Delsarte–Yudin and Cohn–Woo three-point bounds for 87 particles on the sphere S¹⁰ with the long-range repulsion −√r

N = 87 classical particles lie on the unit sphere in ℝ¹¹, and r is the chord between two. The energy E sums −√r over all 3741 pairs, and E₀ is its minimum.

Bounds are rounded outwards (lower ones down, upper ones up). The percentages that pairs and triples leave or close come from the printed bounds.

With t = x·y = 1 − r²/2, a pair has f(t) = −(2 − 2t)^(1/4). The zonal polynomials of S¹⁰ are P₁ = t, P₂ = (11t² − 1)/10, P₃ = (13t³ − 3t)/10, P₄ = (65t⁴ − 26t² + 1)/40, P₅ = (17t⁵ − 10t³ + t)/8, … By the addition theorem, each structure factor S_k = 1 + (2/87) Σ_pairs P_k(t) is a sum of squares. For h = Σ c_k P_k,
E = 3784.5 c₀ − 43.5 h(1) + Σ_pairs (f − h) + 43.5 Σ_(k≥1) c_k S_k,
so E₀ ≥ 3784.5 c₀ − 43.5 h(1) if h ≤ f and c₁, c₂, … ≥ 0.

Where should h touch f? The uniform moments are ⟨t^j⟩ = 0, 1/11, 0, 3/143, 0, … If S₁ to S_m vanished, a particle's 86 partners would have Σ t^j = 87⟨t^j⟩ − 1 = −1, 76/11, −1, 118/143, −1, … up to j = m. Rule m, the Gauss or Radau quadrature for these sums, puts w partners at each root t of a polynomial. As f's derivatives are nonnegative, its Hermite interpolant there is an h ≤ f. Each has c_k ≥ 0, and proves E₀ ≥ 43.5 Σ w f. The last column is the rule's own 1 + Σ w P_(m+1)(t), which no real configuration can make negative. All entries are calculated from the unrounded t and w.
m | polynomial | t (w) | f(t) | lower bound | S_(m+1)
1 | 86t + 1 | −0.012 (86) | −1.193 | −4461.8 | −7.6
2 | (t + 1)(187t − 13) | −1 (6.53), 0.070 (79.48) | −1.414, −1.168 | −4439.30 | −7.1
3 | 165t² + 22t − 13 | −0.355 (34.8), 0.222 (51.2) | −1.283, −1.117 | −4429.936 | −0.24
4 | (t + 1)(169t² + 18t − 13) | −1 (0.23), −0.336 (36.16), 0.229 (49.61) | −1.414, −1.278, −1.114 | −4429.784 | 1.4
At m = 5, 26t³ + 143t² + 16t − 11 has a root outside (−1, 1). Rule 4 has S₆ = 2.0, S₇ = 0.43, S₈ = 0.91, S₉ = 0.92, S₁₀ = 1.3, and nothing negative up to k = 18, so by duality those degrees add nothing.

For an explicit h of degree 4, round the nodes to −1, −0.3, −0.3, 0.2, 0.2 (doubled where h is tangent). Calculated unrounded and shown to 6 decimals, f's divided differences are
order 0: −1.414214, −1.269823, −1.269823, −1.124683, −1.124683
order 1: 0.206272, 0.244197, 0.290282, 0.351463
order 2: 0.054179, 0.09217, 0.122364
order 3: 0.031659, 0.060388
order 4: 0.023941
h = −1.414214 + 0.206272(t + 1) + 0.054179(t + 1)(t + 0.3) + 0.031659(t + 1)(t + 0.3)² + 0.023941(t + 1)(t + 0.3)²(t − 0.2)
= −1.18927 + 0.2974t + 0.113691t² + 0.065176t³ + 0.023941t⁴
= −1.178432 + 0.31244 P₁ + 0.112061 P₂ + 0.050136 P₃ + 0.014733 P₄.
Here f − h = (t + 1)(t + 0.3)²(t − 0.2)² f⁽⁵⁾(ξ)/120 ≥ 0, h(1) = −0.689062 and E₀ ≥ −4429.81.

Could real particles follow rule 4? Call its shells A, B, C. The polynomials ℓ_a = Σ ℓ_ak P_k that are 1 on shell a and 0 on the others are 0.0171 + 0.1304 P₁ + 1.1133 P₂, 0.3684 − 2.0543 P₁ − 2.4227 P₂, 0.6144 + 1.9238 P₁ + 1.3094 P₂. Sums of their products would be uniform averages, so a pair in shell c, at t, would carry 87 Σ ℓ_ak ℓ_bk P_k(t)/n_k − ℓ_a(1)δ_bc − ℓ_b(1)δ_ac triangles with the other sides a and b, where n_k = 1, 11, 65 counts harmonics. The table uses the unrounded t and ℓ, and takes each triangle on one of its sides.
ab on c | Gram determinant | count
AA on A | −4 | −0.972
AB on A | −1.784 | 3.167
AC on A | −0.594 | −2.966
BB on A | −0.451 | −13.71
BC on A | −0.011 | 46.707
CC on A | −0.21 | 5.866
BB on B | 0.586 | 9.012
BC on B | 0.774 | 26.238
CC on B | 0.747 | 23.073
CC on C | 0.867 | 31.76
The count is negative for AA on A, AC on A and BB on A. The count is positive, although a negative determinant forbids the triangle, for AB on A, BC on A and CC on A.

For three distinct particles x, y, z let u = x·y, v = x·z, p = y·z − uv and q = (1 − u²)(1 − v²). The zonal polynomials of the azimuths about x become Q₀ = 1, Q₁ = p, Q₂ = (10p² − q)/9, Q₃ = (4p³ − pq)/3, Q₄ = (56p⁴ − 24p²q + q²)/33, Q₅ = (224p⁵ − 140p³q + 15pq²)/99, … Averaged over triples, M_k[i, j] = 85⟨u^i v^j Q_k⟩ + ⟨u^(i+j) (1 − u²)^k⟩ is positive semidefinite, by the same addition theorem, and the Gram determinant requires q ≥ p². A semidefinite program adds this up to total degree D, and interval arithmetic verifies its bound.
D | moments | nearest shells t (w) with w > 0.06, uncertified | lower bound | seconds
8 | 40 | −1 (0.2), −0.82 (0.1), −0.34 (36.1), 0.23 (49.6) | −4429.768 | 0.5
10 | 66 | −0.8 (0.5), −0.34 (34), −0.15 (2.7), 0.23 (48.7) | −4429.750 | 1.1
12 | 101 | −0.89 (0.1), −0.47 (8), −0.29 (29.1), 0.07 (1.9), 0.24 (46.9) | −4429.734 | 2.3
14 | 146 | …, −0.49 (5.3), −0.31 (29.2), −0.11 (3.3), 0.19 (12.6), 0.25 (35.6) | −4429.728 | 3.6
16 | 203 | …, −0.43 (11.4), −0.28 (25.5), 0.07 (2.3), 0.23 (45.9), 0.34 (0.8) | −4429.727 | 7.5
At D = 16 the partners aren't all resolved into sharp shells. Each t is a group's mean, and the rms spread about the means is 0.03.

The best of 223 numerical descents has, numerically, 16 kinds of site, with t from −0.596 to 0.383. Its verified energy gives −4429.727 ≤ E₀ ≤ −4429.582. Random positions average −4406.38, so the correlation energy (the amount that the upper bound saves) is 23.20. Pairs alone leave 0.87% of the correlation energy. Triples close 7.9% of that at D = 8, 16.8% at D = 10, 24.8% at D = 12, 27.7% at D = 14 and 28.2% at D = 16, leaving 0.63%.

At D = 12 the gain over pairs (uncertified) falls to 28% without M₁, 38% without M₂ and 24% without M₃. It stays above 95% without any one of q ≥ p², M₀, M₄ and M₅. These tests don't cover the other constraints. At D = 16, S₁ to S₆ are 0, 0, 0, 0.015, 1.5, 1.7 in the relaxed optimum (where 0 means under 10⁻⁴) and 1.3×10⁻⁹, 0.00036, 0.0067, 0.11, 1.5, 1.5 in the trial. On the trial, the certificate's slack comes from M₃ (37%), M₂ (28%), penalized triangles (16%), M₄ (9%), M₁ (6%) and smaller terms (4%). No pair's slack can exceed the gap, so interval bounds on it show that a ground state has every r ≥ 0.06.